Barta bounds for the 5fσ level of OLi¹⁰⁺ at R = 0.8

An electron in ℝ³ has H = −½Δ − 8/r_A − 3/r_B in atomic units, with A and B fixed 0.8 apart. With ξ = (r_A+r_B)/0.8 and η = (r_B−r_A)/0.8, 5fσ is f(ξ)g(η), where f has one node and g has 3 nodes. We enclose its energy E without any integral.

Bounds are rounded outwards (lower ones down, upper ones up). Gaps come from the printed bounds.

For E = −(25/8)p², 2r_Ar_B(H−E) acts on fg as the sum of
X = −(ξ²−1)∂² − 2ξ∂ + p²(ξ²−1) − 8.8ξ and Y = −(1−η²)∂² + 2η∂ + p²(1−η²) − 4η.
X's second eigenvalue α and Y's fourth β grow with p and cancel at 5fσ, so α + β ≥ 0 at some p proves E ≥ −(25/8)p². Barta's inequality, applied between the nodes, keeps them within the ranges of Xf/f and Yg/g for trial functions with the right numbers of nodes. These ratios have poles unless Xf and Yg vanish at the nodes.

From below, take p = 0.93, t = (ξ−1)/(ξ+1) in [0,1), and f = (ξ+1)^(3.74) e^(−0.93ξ)h(t). Then Xf/f has the term (1.86×4.74 − 8.8)ξ ≥ 0.0164, and the rest is −10.696 − 13.988t − [t(1−t)²h″ + (1 + 1.76t − 6.48t²)h′]/h. Put h = (t−0.597)exp(∫v dt) with v ≈ 1.335, which makes Xf vanish at 0.597. That makes the rest
−10.356 − 7.893t + 9.542t² − 1.781t³,
whose turning and end values are −10.356 at t = 0, −12.143 at 0.48 and −10.488 at 1. Adding the ξ term's 0.0164, α ≥ −12.13.
Put g = (η+0.7)(η−0.16)(η−0.83)exp(∫v dη) with v ≈ 0.486 + 0.052η − 0.011η², which makes Yg vanish at −0.7, 0.16 and 0.83. Then Yg/g = 0.865 − 4η − 0.865η² − (1−η²)(0.288 + 0.029η − 0.008η² − 0.001η³ + 0.0001η⁴) + 2η(0.486 + 0.052η − 0.011η²) − (−12.095 − 2.985η − 0.308η² + 0.065η³), the last bracket coming from differentiating the factor (η+0.7)(η−0.16)(η−0.83). That is
12.671 − 0.073η − 0.156η² − 0.057η³ − 0.008η⁴ − 0.001η⁵ + 0.0001η⁶,
whose turning and end values are 12.639 at η = −1, 12.681 at −0.27 and 12.377 at 1. So β ≥ 12.37, α + β ≥ 0.24, and E ≥ −(25/8)(0.93)² ≥ −2.71. Here and below, coefficients are shown rounded, but each step and value uses the exact ones.

From above, take p = 0.78, and f = (ξ+1)^(4.64) e^(−0.78ξ)h(t). Then Xf/f has the term (1.56×5.64 − 8.8)ξ ≤ −0.0016, and the rest is −11.878 − 21.530t − [t(1−t)²h″ + (1 + 4.16t − 8.28t²)h′]/h. Put h = (t−0.72)exp(∫v dt) with v ≈ 2.632, which makes Xf vanish at 0.72. That makes the rest
−13.122 − 24.389t + 30.385t² − 6.928t³,
whose turning and end values are −13.122 at t = 0, −18.594 at 0.48 and −14.053 at 1. Adding the ξ term's −0.0016, α ≤ −13.12.
Put g = (η+0.7)(η−0.16)(η−0.83)exp(∫v dη) with v ≈ 0.486 + 0.052η − 0.011η², which makes Yg vanish at −0.7, 0.16 and 0.83. Then Yg/g = 0.608 − 4η − 0.608η² − (1−η²)(0.288 + 0.029η − 0.008η² − 0.001η³ + 0.0001η⁴) + 2η(0.486 + 0.052η − 0.011η²) − (−12.095 − 2.985η − 0.308η² + 0.065η³)
= 12.415 − 0.073η + 0.101η² − 0.057η³ − 0.008η⁴ − 0.001η⁵ + 0.0001η⁶,
which runs from 12.639 at η = −1 to 12.377 at 1. So β ≤ 12.64, α + β ≤ −0.48, and E ≤ −(25/8)(0.78)² ≤ −1.90.

At p = 0.93, α's floor −12.13 becomes −12.36 with the node 0.597 at 0.587 and −12.25 with the node 0.597 at 0.607. At p = 0.93, β's floor 12.37 becomes 11.02 with the node −0.7 at −0.75, 10.33 with the node −0.7 at −0.65, 10.82 with the node 0.16 at 0.11, 10.81 with the node 0.16 at 0.21, 6.99 with the node 0.83 at 0.78 and 7.89 with the node 0.83 at 0.88. Without (ξ+1)^(3.74), Xf/f would fall like −6.94ξ and give no bound.

Tuning p, the nodes and the polynomials in the two exponents, of the listed degrees in t and η, gives these bounds on E. It starts from a fit to the finite-difference results below. The slack is how far the floors lie under α and β at the true p.
degrees | lower | upper | gap/(−E) | slack under α, β | time
1, 3 | −2.61 | −2.07 | 21% | 0.4, 0.0003 | 0.2 s
1, 4 | −2.61 | −2.07 | 21% | 0.4, 4×10⁻⁵ | 0.2 s
2, 5 | −2.563 | −2.469 | 3.7% | 0.1, 4×10⁻⁶ | 0.2 s
2, 6 | −2.563 | −2.469 | 3.7% | 0.1, <10⁻⁶ | 0.2 s
3, 7 | −2.543 | −2.513 | 1.2% | 0.03, <10⁻⁶ | 0.2 s
4, 9 | −2.5406 | −2.5346 | 0.24% | 0.01, <10⁻⁶ | 0.4 s
5, 11 | −2.5385 | −2.5363 | 0.087% | 0.003, <10⁻⁶ | 0.6 s

Finite differences, uncertified, give E ≈ −2.53800 and α = −β ≈ −12.57, with f vanishing at t ≈ 0.619 and g vanishing at η ≈ −0.698, 0.165 and 0.832.